Dicke model of 20 + 4 qubits with a direct dipole coupling

Qubits with Pauli matrices X, Y, Z form groups of N = 20 and 4, and Σₛ sums over group s. They couple to an untruncated mode through q = a + a† and yₛ = ΣₛXᵢ/√Nₛ. In units of a's quantum,
H = a†a + 0.25Σ₁Zᵢ + 0.5Σ₂Zᵢ + 0.3qy₁ + 0.4qy₂ + 0.5y₁².
Enclose the ground energy E over all spin sectors, and ⟨q²⟩.

Bounds and percentage ranges are rounded outwards (lower ends down, upper ends up), and product states' energies are rounded up. Gaps and percentage errors come from the printed numbers.

With |A|² = A†A, a†a = |a − a†|²/4 + q²/4 − 1/2, so the commuting coordinates x = (q, y₁, y₂) have the potential xᵀKx/4, with K = [1, 0.6, 0.8; 0.6, 2, 0; 0.8, 0, 0]. The qubits' splittings are Δ = 0.5, 1. If each group were an oscillator (Holstein–Primakoff), the squared frequencies would be the eigenvalues of diag(1, 0.5, 1)(K + diag(0, 0.5, 1)), so z³ − 3.25z² + 2.68z − 0.27 = 0 and z ≈ 0.117, 1.19, 1.94. The unrounded roots estimate E as (Σ√z − 2.5)/2 − 7 ≈ −6.8366. A product state with ⟨X⟩ = 0, 0, and each mode in its best Gaussian state, gives E ≤ −6.5000. Ritz's method on 2480 permutation-symmetric states about it gives E ≤ −6.8211, a gain of C ≈ 0.321.

From below, subtract |A|²/4 for one operator A on each mode and each qubit, as if the ground state were a Gaussian in x.
For a: A = (a − a†) + 0.87q + 0.32y₁ + 0.46y₂. Its commutator leaves (0.87 − 1)/2 = −0.065.
For a qubit of group 1: A = −icY + 0.68(X − y₁/√20) + (0.22q + 1.52y₁ − 0.05y₂)/√20. Its own X has the weight 0.68 + (1.52 − 0.68)/20 = 0.722, so c = 0.5/0.722 ≈ 0.69252 makes the commutator supply 0.25Z. In the sum over the group, Σ(X − y/√N)² = N − y² and its cross terms cancel, so the group costs 20(c² + 0.68²)/4 ≤ 4.71.
For a qubit of group 2: A = −icY + 1.06(X − y₂/√4) + (0.43q − 0.07y₁ + 0.94y₂)/√4. Its own X has the weight 1.06 + (0.94 − 1.06)/4 = 1.03, so c = 1/1.03 ≈ 0.97087, and the cost is 4(c² + 1.06²)/4 ≤ 2.0662.
Let W's rows be the linear forms in x that end each A. What is left of K is
K + diag(0, 0.68², 1.06²) − WᵀW = [0.0098, 0.0173, 0.0066; 0.0173, 0.0447, −0.0054; 0.0066, −0.0054, 0.0259].
That is positive semidefinite, with the nonzero pivots 0.0098, 0.014, 9.2e-4, so E ≥ −0.065 − 4.71 − 2.0662 = −6.8412.

With more digits, and with parts of W left out:
restriction | lower bound | gap/C | time
no x in the mode's A (adiabatic) | −7.192 | 1.2 | 20 ms
W diagonal | −7.526 | 2.2 | 10 ms
no q in the qubits' A | −6.938 | 0.36 | 10 ms
no y in the mode's A | −6.939 | 0.37 | 20 ms
no restriction | −6.8266 | 0.017 | 20 ms
The oscillator estimate is too low by 3.1% to 4.9% of C.

Re-optimized squares give H + 0.05q² ≥ −6.7532 and H − 0.05q² ≥ −6.928. Subtracting E ≤ −6.8211 and dividing shows 1.358 ≤ ⟨q²⟩ ≤ 2.138 in the ground state, where a's vacuum has 1.

With one thing changed, and C taken afresh in each row:
change | product state's ⟨X⟩ | its energy | oscillator estimate | E | gap/C
mode–qubit couplings × 0.25 | 0, 0 | −6.5000 | −6.6973 | [−6.6977, −6.6960] | 0.0087
× 0.5 | 0, 0 | −6.5000 | −6.7174 | [−6.7176, −6.7160] | 0.0074
× 0.75 | 0, 0 | −6.5000 | −6.7569 | [−6.7559, −6.7538] | 0.0083
× 1.5 | 0.266, 0.887 | −7.130 | unstable | [−7.527, −7.397] | 0.49
× 2 | 0.718, 0.984 | −10.696 | unstable | [−10.932, −10.819] | 0.92
each N × 4 | 0, 0 | −27.5000 | −27.8366 | [−27.8336, −27.8313] | 0.0069
each N × 20 | 0, 0 | −139.50000 | −139.83664 | [−139.83598, −139.83543] | 0.0016